A Delsarte–Yudin test of an eigenspace embedding of the truncated Witt graph as a ground state of exp(−2r)/r on S²¹

N = 506 classical particles lie on the unit sphere in ℝ²², and r is the chord between two. The energy E sums exp(−2r)/r over all 127765 pairs, and E₀ is its minimum. The candidate is the vertices of the truncated Witt graph, which is distance-regular with intersection array {15, 14, 12; 1, 1, 9}, projected on the eigenspace −8 of its adjacency matrix and normalized.

Bounds are rounded outwards (lower ones down, upper ones up). Unlike other decimals, differences from a bound (also as percentages) use its printed value.

A vertex has 15, 210, 280 others at graph distances 1, 2, 3. The eigenvalue equation for the inner products t_i at distance i reads 15t₁ = −8, 1 + 14t₂ = −8t₁, t₁ + 2t₂ + 12t₃ = −8t₂, so they are −8/15, 7/30, −3/20. Their squares sum to 23 over all vertices, which confirms the dimension 506/23 = 22.

Write exp(−2r)/r as f(t), with t = x·y = 1 − r²/2. The zonal polynomials of S²¹ are P₁ = t, P₂ = (22t² − 1)/21, P₃ = (8t³ − t)/7, P₄ = (208t⁴ − 48t² + 1)/161, P₅ = (728t⁵ − 260t³ + 15t)/483, … Decimals are calculated from unrounded values, and then rounded.
t | partners n | f | P₂ | P₃ | P₄ | P₅
−8/15 | 15 | 0.01720293 | 169/675 | −328/3375 | 1313/50625 | 136/2278125
−3/20 | 280 | 0.03175819 | −101/4200 | 123/7000 | 11/70000 | −8277/2800000
7/30 | 210 | 0.06786202 | 89/9450 | −127/6750 | −2194/354375 | 13217/9112500
So E/N = ½ Σ n f = 11.70068. The candidate's structure factors S_k = 1 + Σ n P_k are S₁ = 0, S₂ = 0, S₃ = 23/45, S₄ = 299/2250, S₅ = 0.47778, so it's a 2-design. Any configuration's S_k are sums of squares, and for h = Σ c_k P_k,
2E/N = 506c₀ − h(1) + Σ n (f − h) + Σ_(k≥1) c_k S_k.
A bound needs h ≤ f and c₁, c₂, … ≥ 0.

Interpolating f at its own −8/15, −8/15, −3/20, −3/20, 7/30, 7/30 gives Newton coefficients 0.01720293, 0.02525678, 0.03316556, 0.03406495, 0.04777368, 0.06271404, and h = 0.04709529 + 0.09614001 P₁ + 0.1237778 P₂ + 0.1234388 P₃ + 0.09199416 P₄ + 0.04160836 P₅. It proves E₀/N ≥ 11.6530, and misses the candidate by (c₃S₃ + c₄S₄ + c₅S₅)/2 ≈ 0.048.

In an ideal 4-design, the 505 partners would have Σt = −1, Σt² = 22, Σt³ = −1, Σt⁴ = 15/8. Radau quadrature puts them at −1 and the roots of 24t² − 1, that is at −1, −0.2041, 0.2041, with weights 1, 252, 252. Let h touch f nearby. The divided differences of f at −1, −1/5, −1/5, 1/5, 1/5 are
order 0: 0.009157819, 0.02912609, 0.02912609, 0.06298719, 0.06298719
order 1: 0.02496033, 0.04973749, 0.08465275, 0.1389585
order 2: 0.03097144, 0.08728816, 0.1357643
order 3: 0.0469306, 0.1211904
order 4: 0.06188316
Newton's products expand as
t + 1 = 1 + P₁
(t + 1)(t + 1/5) = 27/110 + (6/5) P₁ + (21/22) P₂
(t + 1)(t + 1/5)² = 57/550 + (113/200) P₁ + (147/110) P₂ + (7/8) P₃
(t + 1)(t + 1/5)²(t − 1/5) = 109/22000 + (51/500) P₁ + (2667/7150) P₂ + (21/20) P₃ + (161/208) P₄
So h = 0.04689055 + 0.09495394 P₁ + 0.1153629 P₂ + 0.1060416 P₃ + 0.04789995 P₄. The slack f − h = (t + 1)(t + 1/5)²(t − 1/5)² f⁽⁵⁾(ξ)/120 is nonnegative, like every derivative of f. Hence E₀/N ≥ (506c₀ − h(1))/2 ≈ (506 × 0.04689055 − 0.4111489)/2, and
11.6577 ≤ E₀/N ≤ 11.7007.

These bounds differ by 0.0430, which is 19% of the 0.227 saved over random positions. Of the slack, 19.8% comes from t = −8/15, 4.6% from t = −3/20, 5.1% from t = 7/30, 63.1% from S₃ and 7.4% from S₄.

Lower degrees give 10.5 (degree 1, contacts at −0.002), 11.05 (degree 2, contacts at −1, 0.042) and 11.631 (degree 3, contacts at −0.231, 0.188).